Second-order bounds on the dipole moment μ_z of 5-fluorouracil

5-Fluorouracil, C₄H₃FN₂O₂, has the SMILES O=c1[nH]cc(F)c(=O)[nH]1, whose order numbers its heavy atoms. It is held planar, with these (y, z) in Å: O1 (0.61, −2.61), C2 (0.32, −1.43), N3 (−0.99, −0.96), C4 (−1.33, 0.38), C5 (−0.37, 1.33), F6 (−0.69, 2.64), C7 (1.05, 0.99), O8 (1.98, 1.78), N9 (1.26, −0.40). Hydrogens lie on the outer bisectors, with N–H = 1.01 Å and C–H = 1.09 Å. Ĥ is the Coulomb Hamiltonian of 10 of its 12 valence π electrons (56 electrons in all are frozen) in 8 orbitals: π₂² π₃² π₄² π₅² π₆² of Hartree–Fock (RHF) in cc-pVDZ, and the 3 virtual π combinations closest to the STO-3G space. Its rounded integrals define a finite-basis problem, not the continuum one. Energies are in Eh, with totals counted from E(RHF) = −511.342 Eh. The Fock levels are π₂ −0.665 (25% on C2), π₃ −0.576 (32% on O8), π₄ −0.526 (26% each on N3 and O1), π₅ −0.441 (47% on N9), π₆ −0.367 (36% on C5), π₇ 0.163 (38% on C4), π₈ 0.233 (47% on C2) and π₉ 0.373 (27% on C7). Percentages are uncertified weights of orbitals on atoms and, below, of vectors in excitations i → a of the RHF determinant (only the largest are listed).

ψ is the lowest of 1176 ¹A′ states (in Cs), and A is the dipole moment μ_z, Σqz over all charges q, about the centre of nuclear charge (in D). Operators are projected on these states. Enclose ⟨A⟩ in ψ with a width quadratic in the error of the trial states φ: the normalized Møller–Plesset wavefunctions through a given order. A sharp floor under the second level may be used. Bounds are rounded outwards. Widths are taken from the printed bounds; other table entries, intermediate steps and diagnostics use unrounded values.

As exceptions, shares of the width and ratios quoted in the text come from the printed numbers. The bound s on the sine of φ's angle to ψ is rounded up.

The one-electron matrix of A has the rounded eigenvalues −7.63, −6.19, −3.98, −1.24, 2.57, 5.3, 7.73, 13.31, and the frozen electrons add −17.65. Filling the unrounded ones from either end with 5 pairs gives A₋ = −50.6 ≤ A ≤ A₊ = 37.7. The second ¹A′ level (78% π₆ → π₇), rounded down, is β = 0.252. A verified Cholesky factorization of Ĥ − β plus a rank-one term proves that only ψ lies below it (this step needs the whole matrix, and is not timed below). Let E and a be the means in φ, r = (Ĥ − E)φ, σ = ‖r‖ and f = (A − a)φ. By Temple and Eckart, the sine of φ's angle to ψ is at most s = σ/√(σ² + (β − E)²).

For x ⊥ φ, subtracting [Ĥ, |x⟩⟨φ| − |φ⟩⟨x|] from A leaves ⟨A⟩ unchanged since ψ is an eigenstate (the hypervirial theorem). In φ, the mean becomes a′ = a − 2⟨r, x⟩ and the spread ρ = ‖f − Kx‖, where K is Ĥ − E projected off φ. Splitting ψ along and across φ then puts ⟨A⟩ between a′ ∓ 2sρ + s²(A∓ − a′ ∓ 2σ‖x‖), and solving Kx ≈ f removes the term linear in s.

Order 4 has E = −0.0626 and σ = 0.01154, so s = 0.01154/√(0.01154² + 0.3146²) ≈ 0.0367. It has a = −1.370, ‖f‖ = 6.437 and ⟨r, f⟩ = −0.00240. On f, K has mean 0.39813 and root mean square 0.40862, so the best multiple is x = (0.39813/0.40862²) f = 2.38 f, with ρ = 6.437×√(1 − (0.39813/0.40862)²) ≈ 1.45. With x minimizing ρ among m vectors f, Kf, …:
m | ms | ρ | ‖x‖ | a′ | 2sρ | lower | upper
0 | – | 6.44 | 0 | −1.370 | 0.472 | −2.0 | −0.8
1 | 4 | 1.45 | 15.3 | −1.359 | 0.106 | −1.54 | −1.19
2 | 10 | 0.607 | 16.4 | −1.356 | 0.0445 | −1.47 | −1.25
4 | 18 | 0.203 | 16.8 | −1.352 | 0.0149 | −1.44 | −1.28
8 | 26 | 0.0239 | 16.9 | −1.350 | 0.00175 | −1.42 | −1.29
16 | 38 | 0.000313 | 16.9 | −1.350 | 2.29×10⁻⁵ | −1.42 | −1.29

At m = 8 the bounds are −1.350 − 0.00175 − 0.00134×(49.25 + 0.39) and −1.350 + 0.00175 + 0.00134×(39.05 + 0.39). The two terms in ρ are then 2.7% of the width, against 79% at m = 0. The last x is 30% π₆ → π₇, 28% π₅ → π₈ and 14% π₆ → π₈, and its largest contributions to a′ − a are 0.015 (π₆ → π₇), −0.0066 (π₅ → π₈) and 0.0048 (π₅ → π₇).

Diagonalization gives −1.34980, from which these errors are counted. Each row uses the first m within 15% of its best width, and the last column divides its width by 0.138, the distance from RHF's −1.488 to the uncertified true −1.350 (A₋ or A₊ marks a bound no better than that):
φ | dimension | σ | s | error of a | of the last a′ | width at m = 0 | m used | lower | upper | relative width
RHF | 1 | 0.242 | 0.694 | −0.14 | 0.020 | 62 | 1 | −34 | 26 | 430
order 1 | 136 | 0.0929 | 0.293 | −0.12 | 0.0062 | 16 | 2 | −6.5 | 2.9 | 68
order 2 | 901 | 0.0441 | 0.140 | −0.084 | 0.0024 | 5.5 | 4 | −2.5 | −0.4 | 15
order 3 | 1176 | 0.0224 | 0.0711 | −0.044 | 0.00059 | 2.4 | 4 | −1.65 | −1.12 | 3.8
order 4 | 1176 | 0.0115 | 0.0367 | −0.020 | 0.00014 | 1.2 | 8 | −1.42 | −1.29 | 0.94
order 6 | 1176 | 0.00299 | 0.00950 | −0.0026 | 7.1×10⁻⁶ | 0.26 | 8 | −1.3547 | −1.3459 | 0.064
order 8 | 1176 | 0.000717 | 0.00228 | 0.00017 | 1.3×10⁻⁷ | 0.060 | 16 | −1.35007 | −1.34959 | 0.0035

From order 1 to order 8, s falls 130-fold, the plain width 270-fold and the corrected one 20000-fold. The RHF value, −1.487719, is first excluded by order 4, and order 8 proves that correlation in this space raises ⟨A⟩ by 0.13764 to 0.13813 D. ⟨A⟩ is negative, as order 2 is the first to prove. Of the uncertified shift, 0.138, changes of occupation (chiefly π₅ −0.028, π₆ −0.052, π₇ +0.067, π₈ +0.043 and π₉ +0.033) supply −0.109. The other 0.247 is off-diagonal, A_pq times the density matrix, with its largest terms from π₆–π₇ (2×2.63×0.0373 ≈ 0.20), π₄–π₆ (2×4.49×0.0133 ≈ 0.12) and π₃–π₅ (2×5.14×0.0112 ≈ 0.12).